Casimir bounds for Fe₁₀ as a 10-site fragment of the face-centred cubic lattice

All 10 sites are Fe³⁺ (s = 5/2). H = Σ J Sᵢ·Sⱼ over 21 bonds (model values, cm⁻¹):
J = 50 on 3–5, 3–6, 3–8, 3–9, 5–8, 6–9
J = 30 on 1–3, 1–5, 1–6, 2–5, 2–8, 3–7, 4–6, 4–9, 7–8, 7–9
J = 10 on 3–10, 5–10, 6–10, 8–10, 9–10
Bound E₀, the lowest of its 6.0×10⁷ energies, by splitting H into solvable pieces.

Bounds, including those in the coupled state's steps, are rounded outwards (lower ones down, upper ones up). Gaps, the slack and its shares come from the printed numbers.

If H is a sum of pieces, E₀ is at least the sum of their lowest eigenvalues. S(A) sums the spins on the sites A, so S(A)² = Σ s(s+1) + 2Σ Sᵢ·Sⱼ. Two such spins of sizes a and b, coupled to c (written a ⊗ b → c), have S(A)·S(B) = [c(c+1) − a(a+1) − b(b+1)]/2. Images are under the 4 symmetries generated by (2 4)(5 6)(8 9) and (1 7)(5 8)(6 9).

Minimizing each bond, E₀ ≥ −10×30×(5/2)×(5/2 + 1) − 6×50×(5/2)×(5/2 + 1) − 5×10×(5/2)×(5/2 + 1) = −5687.5. That would need S₃·S(1,5…10) = −7×8.75 = −61.25, below its minimum −46.25.

A star is a site with some of its neighbours. A linear program shares the couplings among stars:
  10 S₃·S(1,5…10) ≥ −10×(5/2)×(35/2 + 1) = −462.5
  15 S₃·S(1,5…9) ≥ −15×(5/2)×(15 + 1) = −600
  10 S₅·S(1,2,3,8,10) ≥ −10×(5/2)×(25/2 + 1) = −337.5; likewise S₆·S(1,3,4,9,10), S₈·S(2,3,5,7,10) and S₉·S(3,4,6,7,10)
  15 S₅·S(1,2,3,8) ≥ −15×(5/2)×(10 + 1) = −412.5; likewise S₆·S(1,3,4,9), S₈·S(2,3,5,7) and S₉·S(3,4,6,7)
  5 S₁·S(3,5,6) ≥ −5×(5/2)×(15/2 + 1) = −106.25; likewise S₇·S(3,8,9)
  5 S₂·S(5,8) ≥ −5×(5/2)×(5 + 1) = −75; likewise S₄·S(6,9)
Pairs in several pieces get their full J: 15 + 10 + 5 = 30 on 1–3, 1–5, 2–5; 2×15 + 2×10 = 50 on 3–5, 5–8 (and pairs equivalent by symmetry). So E₀ ≥ −462.5 − 600 − 4×337.5 − 4×412.5 − 2×106.25 − 2×75 = −4425. No weights do better: ⟨Sᵢ·Sⱼ⟩ = −7.5 on 1–3, 2–5, 2–8, 3–7, 4–6, 4–9; −6.875 on 1–5, 1–6, 5–8, 6–9, 7–8, 7–9; −6.25 on 3–5, 3–6, 3–8, 3–9, 3–10, 5–10, 6–10, 8–10, 9–10 obeys all such inequalities at this energy. But it makes S(3,5,8,10)² = 35 + 2×(−5×6.25 − 6.875) = −41.25, below its minimum 0.

Adding triangles and tetrahedra:
  15 S₃·S(5,6,8,9) ≥ −15×(5/2)×(10 + 1) = −412.5
  5 S(3,5,8,10)² ≥ 0; likewise S(3,6,9,10)²
  15 S₁·S(5,6) ≥ −15×(5/2)×(5 + 1) = −225; likewise S₇·S(8,9)
  7.5 S(1,3,5)² ≥ 7.5×(1/2)×(3/2) = 5.625; likewise S(1,3,6)², S(3,7,8)² and S(3,7,9)²
  15 S(2,5,8)² ≥ 15×(1/2)×(3/2) = 11.25; likewise S(4,6,9)²
  5 S(3,5,8)² ≥ 5×(1/2)×(3/2) = 3.75; likewise S(3,6,9)²
  −10 S₃·S₁₀ ≥ −10×(5/2)×(5/2) = −62.5
Pairs in several pieces get their full J: 2×15 = 30 on 1–3, 1–5; 2×15 + 2×10 = 50 on 3–5; 2×10 − 10 = 10 on 3–10; 30 + 2×10 = 50 on 5–8 (and pairs equivalent by symmetry). Subtract the squares' s(s+1) terms, 250×8.75 = 2187.5. So E₀ ≥ −412.5 − 2×225 + 4×5.625 + 2×11.25 + 2×3.75 − 62.5 − 2187.5 = −3060. Bicliques such as S(3,10)·S(5,6,8,9) gain nothing.

S(A)², S(B)² and S(A)·S(B) commute, so mixed pieces are solvable too, bonded or not:
  S(2,10)·S(3,5,8) − 2 S(2,10)² + 1.25 S(3,5,8)² is least at 5 ⊗ 3/2 → 7/2: (−9) − 2×30 + 1.25×3.75 = −64.3125 [2 images]
  9 S(5,8)·S(2,3,10) + 8.75 S(5,8)² + 2 S(2,3,10)² is least at 4 ⊗ 15/2 → 7/2: 9×(−34) + 8.75×20 + 2×63.75 = −3.5 [2 images]
  30 S₁·S(3,5,6) + 9.25 S(3,5,6)² is least at 5/2 ⊗ 7/2 → 1: 30×(−11.25) + 9.25×15.75 = −191.8125 [2 images]
  20 S(2,3)·S(5,8) − 2.5 S(2,3)² + 15 S(5,8)² is least at 5 ⊗ 4 → 1: 20×(−24) − 2.5×30 + 15×20 = −255 [2 images]
  −18.5 S₅·S₆ ≥ −18.5×(5/2)×(5/2) = −115.625; likewise S₈·S₉
Pairs in several pieces get their full J: 4 + 1 − 5 = 0 on 2–3; 20 + 9 + 1 = 30 on 2–5; 4 − 4 = 0 on 2–10; 20 + 18.5 + 9 + 2.5 = 50 on 3–5; 2×4 + 2×1 = 10 on 3–10; 18.5 − 18.5 = 0 on 5–6; 30 + 17.5 + 2.5 = 50 on 5–8; 9 + 1 = 10 on 5–10 (and pairs equivalent by symmetry). Subtract the squares' s(s+1) terms, 152×8.75 = 1330. So E₀ ≥ −2×64.3125 − 2×3.5 − 2×191.8125 − 2×255 − 2×115.625 − 1330 = −2590.5.

Any state's mean energy bounds E₀ from above. A collinear state with 5, 6, 8, 9 down frustrates 1–3, 3–7, 3–10, 5–8, 6–9 and gives −4×312.5 − 8×187.5 − 4×62.5 + 62.5 + 2×187.5 + 2×312.5 = −1937.5. In a coupled state Sᵢ acts as gᵢS(A) (projection theorem), with g = 1 at first. Joining A to B adds the energy K times the product S(A)·S(B), where K = Σ J gᵢgⱼ over the bonds between them:
  Align S(2,3,4) to 15/2: g = 1/3.
  Align S(5,6) to 5: g = 1/2.
  Align S(7,10) to 5: g = 1/2.
  Align S(8,9) to 5: g = 1/2.
  S₁ with S(5,6), 5/2 ⊗ 5 → 5/2: product (8.75 − 8.75 − 30)/2 = −15, K = 2×30×(1/2) = 30, energy −450; g scales by (8.75 − 15)/8.75 = −5/7 and 12/7.
  S(1,5,6) with S(2,3,4), 5/2 ⊗ 15/2 → 5: product (30 − 8.75 − 63.75)/2 = −21.25, K = 30×(−5/7)×(1/3) + 2×30×(1/3)×(6/7) + 2×50×(1/3)×(6/7) = 270/7, energy −11475/14; g scales by (8.75 − 21.25)/30 = −5/12 and 17/12.
  S(1…6) with S(7,10), 5 ⊗ 5 → 10: product (110 − 30 − 30)/2 = 25, K = 30×(17/36)×(1/2) + 10×(17/36)×(1/2) + 2×10×(−5/14)×(1/2) = 370/63, energy 9250/63; g scales by 1/2 and 1/2.
  S(1…7,10) with S(8,9), 10 ⊗ 5 → 5: product (30 − 110 − 30)/2 = −55, K = 2×30×(17/72)×(1/2) + 2×50×(17/72)×(1/2) + 2×50×(−5/28)×(1/2) + 2×30×(1/4)×(1/2) + 2×10×(1/4)×(1/2) = 2515/126, energy < −1097.8.
So E₀ ≤ −450 − 11475/14 + 9250/63 − 1097.8 < −2220.6, with S = 5.

method | certified E₀ | relative gap to −2386.0
21 bonds | ≥ −5687.5 | 138%
+ 260 stars | ≥ −4425.0 | 85%
+ 16 triangles and tetrahedra | ≥ −3060.0 | 28%
+ 41 bicliques | ≥ −3060.0 | 28%
10 pieces as above | ≥ −2590.5 | 8.6%
best mixed pieces found (0.4 s) | ≥ −2501.0 | 4.8%
SDP, ⟨O†O⟩ ≥ 0 for O linear in the spins (17 moments, <0.1 s) | ≥ −2913.8 | 22%
SDP, O quadratic (316 moments, 0.2 s) | ≥ −2414.7 | 1.2%
collinear | ≤ −1937.5 | 19%
coupled | ≤ −2220.6 | 6.9%
matrix-product state (80 multiplets kept, S = 5, 4 s) | ≤ −2386.0 | 0

Uncertified ⟨Sᵢ·Sⱼ⟩, averaged over images, in the matrix-product state (coupled state in brackets): 2.52 (5.48) on 1–3, −6.72 (−7.19) on 1–5, −5.07 (−6.28) on 2–5, −5.01 (−6.28) on 3–5, 5.62 (5.90) on 3–10, −0.01 (4.91) on 5–8, −4.38 (−5.67) on 5–10. The last split's slack, −2386 + 2590.5 = 204.5, divides among its pieces by how far their means in that state (from unrounded correlations) exceed their minima:
piece | mean | minimum | share with images
20 S(2,3)·S(5,8) − 2.5 S(2,3)² + 15 S(5,8)² | −214.6 | −255 | 40%
30 S₁·S(3,5,6) + 9.25 S(3,5,6)² | −159.5 | −191.8125 | 32%
9 S(5,8)·S(2,3,10) + 8.75 S(5,8)² + 2 S(2,3,10)² | 15.7 | −3.5 | 19%
S(2,10)·S(3,5,8) − 2 S(2,10)² + 1.25 S(3,5,8)² | −58.9 | −64.3125 | 5%
−18.5 S₅·S₆ | −110.7 | −115.625 | 5%
Rounding makes the shares total 101%.